Bounds on the magnetization curve of the spin-1 Heisenberg antiferromagnet on the bilayer trellis lattice, J = (1, 1/4, 1, 3/4)

Spins 1 sit on the infinite bilayer trellis lattice. Its 2D cell has four sites (A1 to A4), and A1(1,0) is A1 shifted by (1,0) cells. Each cell's twelve bonds form four symmetry classes:
class 1, J₁ = 1: A1–A1(1,0), A2–A2(1,0), A3–A3(1,0), A4–A4(1,0) (in a layer, making chains)
class 2, J₂ = 1/4: A1–A2, A1–A2(1,0), A3–A4, A3–A4(−1,0) (in a layer, making chains)
class 3, J₃ = 1: A1–A2(0,1), A3–A4(0,−1) (in a layer, making dimers)
class 4, J₄ = 3/4: A1–A4, A2–A3 (rungs, making dimers)
H = Σ J Sᵢ·Sⱼ − h Σ Sᶻᵢ counts each bond once, with ħ = 1. Bound the ground-state energy per site e at every h ≥ 0, and the field h* at which all spins become polarized.

Decimal bounds and ranges are rounded outwards (lower ends down, upper ends up), and the cone's coefficient of sin²θ up. Gaps come from the rounded bounds.

Let c₁, c₂, c₃, c₄ be the mean of ⟨S·S⟩ over each class, and m that of ⟨Sᶻ⟩. Then e = c₁ + (1/4)c₂ + (1/2)c₃ + (3/8)c₄ − hm. A piece with total spin T has Tᶻ ≤ T, so any rising line under its levels, plotted against T, is an operator inequality in Tᶻ. Averaged over the piece's symmetry copies, it holds for these means in any state. S₁, S₂, … are a piece's spins as listed, and a sum of spins shares its letter with its quantum number.

The bond A1–A1(1,0) has levels −2, −1, 1 at T = 0, 1, 2, so c₁ ≥ max[−2, 2m − 2, 4m − 3].
The bond A1–A2 likewise gives c₂ ≥ max[−2, 2m − 2, 4m − 3].
The bond A1–A2(0,1) likewise gives c₃ ≥ max[−2, 2m − 2, 4m − 3].
The bond A1–A4 likewise gives c₄ ≥ max[−2, 2m − 2, 4m − 3].
(a) On the four-arm star {A1, A4, A1(1,0), A1(−1,0), A2(0,1)}, K = S₂+S₃+S₄+S₅ and T = S₁+K give S₁·K = (1/2)T(T+1) − (1/2)K(K+1) − 1. Its lowest level for each T is −2, −3, −4, −5, −1, 4 at T = 0, 1, 2, 3, 4, 5, and Tᶻ averages to 5m. So
  2c₁ + c₃ + c₄ ≥ max[−5, 20m − 17, 25m − 21].
(b) On the triangle {A1, A2, A2(1,0)}, T = S₁+S₂+S₃ gives S₁·S₂ + S₁·S₃ + S₂·S₃ = (1/2)T(T+1) − 3. Its lowest level for each T is −3, −2, 0, 3 at T = 0, 1, 2, 3, and Tᶻ averages to 3m. So
  c₁ + 2c₂ ≥ max[−3, 3m − 3, 6m − 4, 9m − 6].
(c) On the square {A1, A2(1,1), A1(1,0), A2(0,1)} (opposite corners first), K = S₁+S₂, L = S₃+S₄ and T = K+L give K·L = (1/2)T(T+1) − (1/2)L(L+1) − (1/2)K(K+1). Its lowest level for each T is −6, −5, −3, 0, 4 at T = 0, 1, 2, 3, 4, and Tᶻ averages to 4m. So
  2c₁ + 2c₃ ≥ max[−6, 4m − 6, 8m − 7, 12m − 9, 16m − 12].
(d) The square {A1, A4(1,0), A4, A1(1,0)} (opposite corners first) has the levels of (c), and Tᶻ averages to 4m. So
  2c₁ + 2c₄ ≥ max[−6, 4m − 6, 8m − 7, 12m − 9, 16m − 12].

Minimizing e under these, with c₁ ≤ 1, c₂ ≤ 1, c₃ ≤ 1, c₄ ≤ 1 and |m| ≤ 1, gives a broken line:
h | optimal c₁, c₂, c₃, c₄ | optimal m | e ≥
0 to 5/8 | −1, −1, −2, −1 | 0 | −21/8
5/8 to 31/8 | −1, −5/8, −3/2, −3/2 | 1/4 | −79/32 − (1/4)h
31/8 to 17/4 | −5/6, −7/12, −4/3, −4/3 | 1/3 | −103/48 − (1/3)h
17/4 to 6 | −1/2, −1/4, −1, −1 | 1/2 | −23/16 − (1/2)h
6 to 51/8 | −1/6, 1/12, −1/3, −1/3 | 2/3 | −7/16 − (2/3)h
51/8 to 65/8 | 0, 3/8, 0, 0 | 3/4 | 3/32 − (3/4)h
above 65/8 | 1, 1, 1, 1 | 1 | 17/8 − h
As e is concave in h, and its slope is at least −1, only the corners need proof, each by a positive combination of the inequalities. For example:
  h = 0: e = (3/8)(2c₁ + c₃ + c₄) + (1/8)(c₁ + 2c₂) + (1/8)(c₁ + c₃) ≥ −15/8 − 3/8 − 3/8 = −21/8
  h = 17/4: e = (1/8)(c₁ + 2c₂ − 6m) + (1/2)(c₁ + c₃ − 4m) + (3/8)(c₁ + c₄ − 4m) ≥ −1/2 − 7/4 − 21/16 = −57/16
  h = 65/8: e = (7/8)(c₁ − 4m) + (1/2)(c₃ − 4m) + (3/8)(c₄ − 4m) + (1/8)(c₁ + 2c₂ − 9m) ≥ −21/8 − 3/2 − 9/8 − 3/4 = −6

Trial states give upper bounds. In the cone state the spins have azimuth 0° at A1, 90° at A2, 270° at A3, 180° at A4, advancing by 175° and 90° per cell along the axes, and one polar angle θ. So e ≤ −1.882 sin²θ + (17/8) cos²θ − h cos θ, which is least at cos θ ≈ 0.1248 h, up to 1.
State 1 has all spins up: c₁ = 1, c₂ = 1, c₃ = 1, c₄ = 1 and m = 1, so e ≤ 17/8 − h.

The pieces are added one at a time below. Gaps are relative to 1.882, the size of the trial energy at h = 0. The last column is what the inequalities allow once e is at most the trial energy, before that is rounded.
h | e ≥ from bonds | with (a) | with (b) | with (c) | with (d) | e ≤ | gap | m over its saturated value
0 | −4.250 | −3.125 | −2.750 | −2.625 | −2.625 | −1.882 (cone) | 39% | ≤ 0.40
2 | −4.250 | −3.407 | −3.157 | −3.040 | −2.969 | −2.131 (cone) | 45% | ≤ 0.58
4 | −4.250 | −4.157 | −3.907 | −3.667 | −3.480 | −2.880 (cone) | 32% | 0.07 to 0.76
6 | −5.125 | −5.125 | −4.875 | −4.625 | −4.438 | −4.128 (cone) | 16% | 0.32 to 0.89
8 | −6.125 | −6.125 | −5.917 | −5.907 | −5.907 | −5.875 (cone) | 1.7% | 0.73 to 1.00

Above h = 65/8 the lower bound equals the polarized state's energy, so h* ≤ 65/8. The cone is lower than that state up to h = 8.014. So 8.014 ≤ h* ≤ 8.125.